Anticommutation bounds for the Kitaev model on a Möbius ladder with 6 rungs

With Pauli matrices X, Y, Z on 12 sites, H is the sum of
−3XᵢXⱼ on i–j = 1–7, 2–3, 4–5, 6–12, 8–9, 10–11
−YᵢYⱼ on i–j = 1–2, 3–4, 5–6, 7–8, 9–10, 11–12
−ZᵢZⱼ on i–j = 1–12, 2–8, 3–9, 4–10, 5–11, 6–7
Bound its lowest eigenvalue E₀.

Bounds are rounded outwards (lower ones down, upper ones up). Percentages come from the printed bounds.

The 18 terms alone give E₀ ≥ −6×3 − 12×1 = −30. If strings P anticommute in pairs, (Σ cP)² = Σ c². Split H into such groups, and add up their minima:
  −3X₁X₇ − Y₇Y₈ − Z₆Z₇ ≥ −√11
  −3X₂X₃ − Y₃Y₄ − Z₃Z₉ ≥ −√11
  −3X₄X₅ − Y₅Y₆ − Z₅Z₁₁ ≥ −√11
  −3X₆X₁₂ − Y₁₁Y₁₂ − Z₁Z₁₂ ≥ −√11
  −3X₈X₉ − Z₂Z₈ ≥ −√10
  −3X₁₀X₁₁ − Y₉Y₁₀ − Z₄Z₁₀ ≥ −√11
  −Y₁Y₂ ≥ −1
So E₀ ≥ −5×√11 − √10 − 1 ≥ −20.746.

Halving some terms between two groups does better:
  −1.5X₁X₇ − 0.5Y₁Y₂ − 0.5Z₁Z₁₂ ≥ −√2.75
  −1.5X₁X₇ − 0.5Y₇Y₈ − 0.5Z₆Z₇ ≥ −√2.75
  −1.5X₂X₃ − 0.5Y₁Y₂ − 0.5Z₂Z₈ ≥ −√2.75
  −1.5X₂X₃ − 0.5Y₃Y₄ − 0.5Z₃Z₉ ≥ −√2.75
  −1.5X₄X₅ − 0.5Y₃Y₄ − 0.5Z₄Z₁₀ ≥ −√2.75
  −1.5X₄X₅ − 0.5Y₅Y₆ − 0.5Z₅Z₁₁ ≥ −√2.75
  −1.5X₆X₁₂ − 0.5Y₅Y₆ − 0.5Z₆Z₇ ≥ −√2.75
  −1.5X₆X₁₂ − 0.5Y₁₁Y₁₂ − 0.5Z₁Z₁₂ ≥ −√2.75
  −1.5X₈X₉ − 0.5Y₇Y₈ − 0.5Z₂Z₈ ≥ −√2.75
  −1.5X₈X₉ − 0.5Y₉Y₁₀ − 0.5Z₃Z₉ ≥ −√2.75
  −1.5X₁₀X₁₁ − 0.5Y₉Y₁₀ − 0.5Z₄Z₁₀ ≥ −√2.75
  −1.5X₁₀X₁₁ − 0.5Y₁₁Y₁₂ − 0.5Z₅Z₁₁ ≥ −√2.75
So E₀ ≥ −12×√2.75 ≥ −19.900.

From above, take a stabilizer state with X₁X₇ = X₂X₃ = X₄X₅ = X₆X₁₂ = X₈X₉ = X₁₀X₁₁ = +1. The other 12 terms average 0, as each anticommutes with one of these (Y₁Y₂ with X₁X₇, Y₃Y₄ with X₂X₃, Y₅Y₆ with X₄X₅, Y₇Y₈ with X₁X₇, Y₉Y₁₀ with X₈X₉, Y₁₁Y₁₂ with X₆X₁₂, Z₁Z₁₂ with X₁X₇, Z₂Z₈ with X₂X₃, …). So E₀ ≤ −6×3 = −18.

A Lanczos vector on 4096 states certifies E₀ ≤ −19.56367. Relative to that upper bound, the groups are 1.7% off and the stabilizer state 8.0%. A moment bound minimizes ⟨H⟩ requiring only ⟨O†O⟩ ≥ 0, for O in the span of 1 and:
  the 36 single Paulis (7 moments after symmetry): no gain over −30
  the 18 terms, knowing only which anticommute (Lovász): E₀ ≥ −19.900, 1.7% off
  the terms, with their true products (46 moments): E₀ ≥ −19.900, 1.7% off
  + all strings on a site or bond (92 moments): E₀ ≥ −19.900, 1.7% off
  + products of touching terms (197 moments, 0.2 s): E₀ ≥ −19.5708, 0.036% off
  + products of any two terms (609 moments, 2 s): E₀ ≥ −19.56368, <0.001% off

Uncertified means of each type of term:
term | Lovász | last relaxation | a ground state
XX | 0.905 | 0.913 | 0.913
YY | 0.301 | 0.198 | 0.198
ZZ | 0.302 | 0.323 | 0.323